Sums of squares for a spin-½ chain with XX, XZ and Z terms

Each site n ∈ ℤ has a spin ½, with Pauli matrices Xₙ, Yₙ, Zₙ, and

H = Σₙ [−XₙXₙ₊₁ + 0.25 XₙZₙ₊₁ − 1.5 Zₙ].

Bound the ground-state energy per site, e, by writing H as a constant plus squares.

Bounds are rounded outwards (lower ones down, upper ones up), but values after ≈ are rounded to the nearest. Gaps come from the printed numbers.

Term by term, e ≥ −2.75. Anticommuting terms do better: (−X₁X₂ + 0.25X₁Z₂ − 1.5Z₁)² = 3.3125, so e ≥ −√3.3125 ≥ −1.821.

A square A†A has a nonnegative mean, and a Pauli string's lies in [−1, 1]. Write ≃ for equality once summed over translates.
A = 5 − 4Z₁ + 2iY₃ − X₁X₂ − 3X₁X₃ has A†A = 55 − 40Z₁ − 10X₁X₂ + 6X₂X₃ − 30X₁X₃ + 12X₁Z₃ ≃ 55 − 40Z₁ − 4X₁X₂ − 30X₁X₃ + 12X₁Z₃.
B = 12 − 10Z₂ − 3X₁X₂ − 5X₂X₃ + 2X₂Z₃ has B†B = 282 − 240Z₂ − 72X₁X₂ − 120X₂X₃ + 48X₂Z₃ + 30X₁X₃ − 12X₁Z₃ ≃ 282 − 240Z₁ − 192X₁X₂ + 48X₁Z₂ + 30X₁X₃ − 12X₁Z₃.
The summand of H is then ≃ (1/196) A†A + (1/196) B†B − 337/196 − (1/14) Z₁ + (1/196) X₁Z₂, so e ≥ −337/196 − 1/14 − 1/196 = −88/49 ≈ −1.7959.

A better choice:
C = 12 + 2iY₂ + 3X₃ − 11Z₃ + 4iY₂X₃ − 4X₃X₄ + 2iY₁X₃ has C†C = 314 + 88X₃ − 264Z₃ − 24X₄ + 16Y₁Y₂ + 88Y₂Y₃ − 96X₃X₄ + 44Y₁Y₃ + 8Y₁Y₂X₃ ≃ 314 + 64X₁ − 264Z₁ − 96X₁X₂ + 104Y₁Y₂ + 44Y₁Y₃ + 8Y₁Y₂X₃.
D = 3 − 10X₂ − 8iY₂ + 6X₃ − 5Z₃ − X₂X₃ + 2X₁Z₃ has D†D = 239 − 20X₁ − 72X₂ − 160Z₂ + 56X₃ − 30Z₃ − 126X₂X₃ + 100X₂Z₃ − 16Z₂X₃ + 12X₁Z₃ − 40X₁X₂Z₃ ≃ 239 − 36X₁ − 190Z₁ − 126X₁X₂ + 100X₁Z₂ − 16Z₁X₂ + 12X₁Z₃ − 40X₁X₂Z₃.
E = 7 − X₂ − iY₂ − 4Z₃ − 8X₂X₃ − 6iY₂X₃ − iY₁X₃ has E†E = 168 − 14X₂ − 98Z₂ + 28X₃ − 56Z₃ + 12Y₁Y₂ − 112X₂X₃ + 8X₂Z₃ − 48Y₂Y₃ − 28Z₂X₃ − 8Y₁Y₃ + 2Y₁Y₂X₃ ≃ 168 + 14X₁ − 154Z₁ − 112X₁X₂ + 8X₁Z₂ − 36Y₁Y₂ − 28Z₁X₂ − 8Y₁Y₃ + 2Y₁Y₂X₃.
F = 6 + 3X₂ + iY₂ − 3X₃ − 2Z₄ − 9X₂X₃ − 8iY₂X₃ − 2iY₁X₃ has F†F = 208 + 90X₂ − 150Z₂ − 106X₃ − 24Z₄ + 32Y₁Y₂ − 126X₂X₃ + 66Z₂X₃ + 12X₃Z₄ − 12X₂Z₄ − 4Y₁Y₂X₃ + 36X₂X₃Z₄ ≃ 208 − 16X₁ − 174Z₁ − 126X₁X₂ + 12X₁Z₂ + 32Y₁Y₂ + 66Z₁X₂ − 12X₁Z₃ + 36X₁X₂Z₃ − 4Y₁Y₂X₃.
The summand of H is then ≃ 0.00069 C†C + 0.00188 D†D + 0.00386 E†E + 0.00209 F†F − 1.74918 + 0.00292 X₁ − 0.00254 Z₁ − 0.00122 X₁X₂ + 0.00604 X₁Z₂ + 0.00032 Y₁Y₂ + 0.00022 Z₁X₂ + 0.00252 X₁Z₃ + 0.00052 Y₁Y₃ − 0.00004 X₁X₂Z₃ − 0.00488 Y₁Y₂X₃, so e ≥ −1.7704, after subtracting the sizes of the leftover strings.

Matrix-product states of bond dimension χ give e ≤ −1.725931 (χ = 2) and −1.725965 (χ = 4 to 32). From its unrounded means, the best has ⟨C†C⟩ = 7.87, ⟨D†D⟩ = 3.432, ⟨E†E⟩ = 2.29 and ⟨F†F⟩ = 4.84. With their weights these contribute 0.0054 + 0.0065 + 0.0088 + 0.0101 = 0.0308 to its excess of about 0.0444 over −1.7704, and the leftover strings the rest. The best product state found has −1.686870, which puts the correlation energy at about 0.039095. Gaps to −1.725965 below are fractions of that.

A semidefinite program finds the best squares built from all strings, of limited length, in a window of sites, with leftover terms of H bounded by their size:

most factors | most sites spanned | window | strings | e ≥ | gap | time
1 | 1 | 4 | 13 | −1.747 | 54% | 0.01 s
1 | 1 | 12 | 37 | −1.742 | 41% | 0.02 s
2 | 2 | 4 | 40 | −1.7332 | 19% | 0.02 s
2 | 2 | 10 | 112 | −1.72630 | 0.86% | 0.3 s
2 | 3 | 6 | 100 | −1.72687 | 2.3% | 0.2 s
3 | 3 | 4 | 112 | −1.7332 | 19% | 0.1 s
3 | 3 | 6 | 208 | −1.72687 | 2.3% | 2 s
2 | 3 | 10 | 184 | −1.726003 | 0.097% | 2 s

So −1.726003 ≤ e ≤ −1.725965. The lower bound comes from the row (2, 3, 10), by a separate certificate that is not printed. The row (2, 2, 10) falls from −1.72630 to −1.7272 when the squares may not use Yₙ anywhere, −1.7271 without Xₙ, −1.72650 without XₙYₙ₊₁, −1.72648 without XₙXₙ₊₁, −1.72648 without YₙXₙ₊₁, −1.72646 without Zₙ, −1.72640 without the identity and −1.72638 without XₙZₙ₊₁. Other strings, which it uses no more than these, were not tested.

uncertified mean | best row's optimum | trial state
XₙXₙ₊₁ | 0.430 | 0.430
XₙZₙ₊₁ | −0.349 | −0.349
Zₙ | 0.806 | 0.806
Xₙ | −0.514 | −0.515
YₙYₙ₊₁ | −0.180 | −0.180
ZₙXₙ₊₁ | −0.349 | −0.349
XₙZₙ₊₂ | −0.394 | −0.395
YₙYₙ₊₂ | −0.021 | −0.021
XₙXₙ₊₁Zₙ₊₂ | 0.319 | 0.319